The saturation field of the spin-½ Heisenberg triangular tube

Each cell n ∈ ℤ has spins aₙ, bₙ and cₙ of length ½ (ħ = 1), and

H = H₀ − h Sᶻ_total, with H₀ = Σₙ [aₙ·aₙ₊₁ + bₙ·bₙ₊₁ + cₙ·cₙ₊₁ + 2 (aₙ·bₙ + bₙ·cₙ + aₙ·cₙ)].

Bracket h_sat, the least h at which the polarized state is a ground state.

Upper bounds are rounded up, after adding a tiny safety margin.

The polarized state has ⟨H₀⟩ = 3 × 1/4 + 3 × 2 × 1/4 = 2.25 per cell. A magnon (one spin lowered by a step) of momentum k costs an eigenvalue of h + T, where the Hermitian matrix T has

T_aa = −3 + cos k, T_bb = −3 + cos k, T_cc = −3 + cos k, T_ab = 1, T_ac = 1, T_bc = 1.

With u = cos k, det(h + T) = (h + u − 1)(h + u − 4)². This is h(h − 3)² at k = 0 and (h − 2)(h − 5)² at k = π. Over all k, the largest root in h occurs at k = π. Below it a magnon lowers the energy, so h_sat ≥ h₁ = 5, where det(h + T) = (u + 4)(u + 1)².

For each spin let ν = ½ − Sᶻ and β = S⁺. Then, summing the quadratic form over sites, H = const + β†(h + T)β + V, with

V = Σₙ [ν(aₙ)ν(aₙ₊₁) + ν(bₙ)ν(bₙ₊₁) + ν(cₙ)ν(cₙ₊₁) + 2 [ν(aₙ)ν(bₙ) + ν(bₙ)ν(cₙ) + ν(aₙ)ν(cₙ)]].

Every part is nonnegative at h₁, so h_sat = h₁ exactly.

For comparison, H is the sum of the translates of

K = a₁·a₂ + b₁·b₂ + c₁·c₂ + a₁·b₁ + a₂·b₂ + b₁·c₁ + b₂·c₂ + a₁·c₁ + a₂·c₂ − h[(1/2) (aᶻ₁ + aᶻ₂ + bᶻ₁ + bᶻ₂ + cᶻ₁ + cᶻ₂)],

whose polarized state lies below all its states with 1, 2, 3 and 4 magnons beyond h ≈ 5.00000, 4.281, 3.535 and 2.140 respectively (no larger number needs more than the highest of these), so h_sat ≤ 5.00001.

With coupling g on aₙ·bₙ + bₙ·cₙ + aₙ·cₙ, the cluster a₁…b₃ confirms each h₁ as h_sat to 0.00001:

g | h₁ | reached at
−2 | 2 | k = π
0.5 | 2.75 | k = π
1 | 3.5 | k = π
3 | 6.5 | k = π
4 | 8 | k = π
6 | 11 | k = π